Ising model on the square bilayer, with J₁, J₁′, J₃ and h

The infinite square bilayer consists of the integer points (x, y, z) with z = 0 or 1, with metric R² = x² + y² + z². Each site has a spin σ = ±1, and H = Σ J σᵢσⱼ − Σ h σᵢ, counting each pair once, with couplings labelled by symmetry class.

class | R² | example | pairs per site
1 | 1 | (0,0,0) to (1,0,0), Δz = 0 | 2
1′ | 1 | (0,0,0) to (0,0,1), Δz = ±1 | 1/2
3 | 3 | (0,0,0) to (1,1,1) | 2

Bound the ground-state energy per site, E₀, for (J₁, J₁′, J₃, h) = (4, −4, 1, 17), (3, 1, −2, 12), (−4, 2, −2, 1) and (5, 1, −1, 1).

With spatial averages M = ⟨σ⟩ and C = ⟨σᵢσⱼ⟩, the energy per site is E = 2J₁C₁ + (1/2)J₁′C₁′ + 2J₃C₃ − hM. An inequality that holds in every state of a small cluster can be averaged over all the cluster's symmetry images. That makes it a linear constraint on these moments in any configuration, periodic or not. Below, a, b, c, … are the values on a cluster's sites, in order, and brackets give the classes of their pairs. Each step adds a constraint that the last optimum violates, and minimizes E again. The steps were picked from a wider search, with the final certificate known.

For (4, −4, 1, 17), E = −17M + 8C₁ − 2C₁′ + 2C₃. Term by term, E ≥ −29 at the moments (M, C₁, C₁′, C₃) = (1, −1, 1, −1).
On the pair a (0,0,0), b (1,0,0) [in class 1], L₁ = ⟨(1−a)(1−b)⟩ = 1 − 2M + C₁ ≥ 0. It was −2 at the last optimum; now linear programming gives E ≥ −13 at (1, 1, 1, −1).
On (0,0,0), (1,1,1) [in class 3], L₂ = ⟨(1−a)(1−b)⟩ = 1 − 2M + C₃ ≥ 0. It was −2; now E ≥ −12 at (0, −1, 1, −1).
On the tetrahedron a (0,0,0), b (0,0,1), c (1,1,0), d (1,0,0) [cd, da in class 1; ab in 1′; bc in 3], one of a = b, b ≠ c, c ≠ d, d ≠ a must fail. Their failure rates obey (1 − C₁′)/2 + (1 + C₃)/2 + 2(1 + C₁)/2 ≥ 1, or L₃ = 2 + 2C₁ − C₁′ + C₃ ≥ 0. It was −2; now E ≥ −11 at (1/3, −1/3, 1, −1/3).
On a (0,0,0), b (1,0,0), c (0,1,0), d (0,0,1), e (1,1,1) [ab, ac in 1; ad in 1′; bd, be, cd, ce in a further class 2, with R² = 2; bc, de in a further class 2′, with R² = 2; ae in 3], ⟨(2a+b+c−d+e−1)²⟩ = 9 − 8M + 8C₁ − 4C₁′ + 4C₃ ≥ 1, as the sum is odd, so L₄ = 2 − 2M + 2C₁ − C₁′ + C₃ ≥ 0. It was −2/3; now E ≥ −21/2 at (1/2, 0, 1, 0).
The certificate is E + 21/2 = (13/2)L₁ + (5/4)L₂ + (3/4)L₄ + (5/4)(1 − C₁′), in which no term is negative. From above, a search of periodic cells suggests σ = −1 only at (0,0,0), (0,0,1), with periods (2,0,0), (0,2,0) (8-site cell). Per cell 8 of 16, 0 of 4 and 8 of 16 pairs are antiparallel, which matches the optimum, so E₀ = −21/2.
Relative to the ordering energy (a uniformly random configuration’s energy minus this one’s), 21/2, the gap went 176%, 24%, 14%, 4.8%, 0, and dropping one constraint reopens it to 100% (L₁), 24% (L₂) or 4.8% (L₄). For general couplings the multipliers are (h − 4J₃)/2 on L₁, (4J₃ + h − 4J₁)/4 on L₂, (4J₁ + 4J₃ − h)/4 on L₄ and (h − 4J₁ − 2J₁′ − 4J₃)/4 on (1 − C₁′). Varying h alone, the proof holds for 12 ≤ h ≤ 20. Below 12 the structure is beaten by σ = −1 only where x + y + z ≡ 0 mod 2 (4-site cell), with moments (0, −1, −1, −1). Above 20 it is beaten by σ = +1 everywhere, with moments (1, 1, 1, 1).

For (3, 1, −2, 12), E = −12M + 6C₁ + (1/2)C₁′ − 4C₃. With L₁ to L₄, E ≥ −21/2 at (1, 1, −1, 1).
On (0,0,0), (0,0,1) [in class 1′], L₅ = ⟨(1−a)(1−b)⟩ = 1 − 2M + C₁′ ≥ 0. It was −2, but (0, −1, −1, 1) still reaches −21/2.
On the tetrahedron a (1,1,0), b (0,0,1), c (0,0,0), d (1,0,0) [cd, da in 1; bc in 1′; ab in 3], one of a = b, b ≠ c, c ≠ d, d ≠ a must fail. Their failure rates obey (1 − C₃)/2 + (1 + C₁′)/2 + 2(1 + C₁)/2 ≥ 1, or L₆ = 2 + 2C₁ + C₁′ − C₃ ≥ 0. It was −2; now E ≥ −61/6 at (1/3, −1/3, −1/3, 1).
On the sites of L₄, ⟨(2a+b+c+d−e−1)²⟩ = 9 − 8M + 8C₁ + 4C₁′ − 4C₃ ≥ 1, so L₇ = 2 − 2M + 2C₁ + C₁′ − C₃ ≥ 0. It was −2/3; now E ≥ −10 at (1/2, 0, 0, 1).
The certificate is E + 10 = (11/2)L₁ + (1/4)L₅ + (1/4)L₇ + (15/4)(1 − C₃). Take σ = −1 only at (0,0,0), (1,1,1), with periods (2,0,0), (0,2,0) (8-site cell). Per cell 8 of 16, 2 of 4 and 0 of 16 pairs are antiparallel, which matches the optimum, so E₀ = −10.
Relative to the ordering energy, 10, the gap went 5.0%, 5.0%, 1.7%, 0, and dropping one constraint reopens it to 55% (L₁), 5.0% (L₅) or 1.7% (L₇). The simpler choice of σ = −1 only where x + y ≡ 0 mod 2 (4-site cell) has moments (0, −1, 1, 1), so the certificate's nonzero term is L₅ = 2, and it lies (1/4)·2 = 1/2 above the lower bound.

For (−4, 2, −2, 1), E = −M − 8C₁ + C₁′ − 4C₃. With L₁ to L₇, E ≥ −13 at (0, 1, −1, 1).
On the tetrahedron a (0,0,0), b (1,0,0), c (1,1,0), d (0,0,1) [ab, bc in 1; da in 1′; cd in 3], one of a = b, b = c, c = d, d ≠ a must fail. Their failure rates obey 2(1 − C₁)/2 + (1 − C₃)/2 + (1 + C₁′)/2 ≥ 1, or L₈ = 2 − 2C₁ + C₁′ − C₃ ≥ 0. It was −2; now E ≥ −12 at (1, 1, 1, 1).
The certificate is E + 12 = (1/2)L₅ + (1/2)L₈ + 7(1 − C₁) + (7/2)(1 − C₃). Take σ = +1 everywhere. Per cell 0 of 4, 0 of 1 and 0 of 4 pairs are antiparallel, which matches the optimum, so E₀ = −12.
Relative to the ordering energy, 12, the gap went 8.3%, 0, and dropping one constraint reopens it to 8.3% (L₈). Dropping just L₅ costs nothing. As C₁′ = 1 + L₈ − 2(1 − C₁) − (1 − C₃), and C₁′ ≤ 1 always, any configuration within ε of E₀ has 1 − (2/7)ε ≤ C₁′ ≤ 1.

For (5, 1, −1, 1), E = −M + 10C₁ + (1/2)C₁′ − 2C₃. With L₁ to L₈, E ≥ −23/2 at (0, −1, 1, 1).
The certificate is E + 23/2 = (1/2)L₁ + (1/2)L₆ + (17/2)(1 + C₁) + (3/2)(1 − C₃). Take σ = −1 only where x + y ≡ 0 mod 2 (4-site cell). Per cell 8 of 8, 0 of 2 and 0 of 8 pairs are antiparallel, which matches the optimum, so E₀ = −23/2.
For general couplings the multipliers are h/2 on L₁, J₁′/2 on L₆, (4J₁ − 2J₁′ − h)/2 on (1 + C₁) and (−J₁′ − 4J₃)/2 on (1 − C₃). Varying h alone, the proof holds for 0 ≤ h ≤ 18.

The searches whose results were kept took 0.4 s.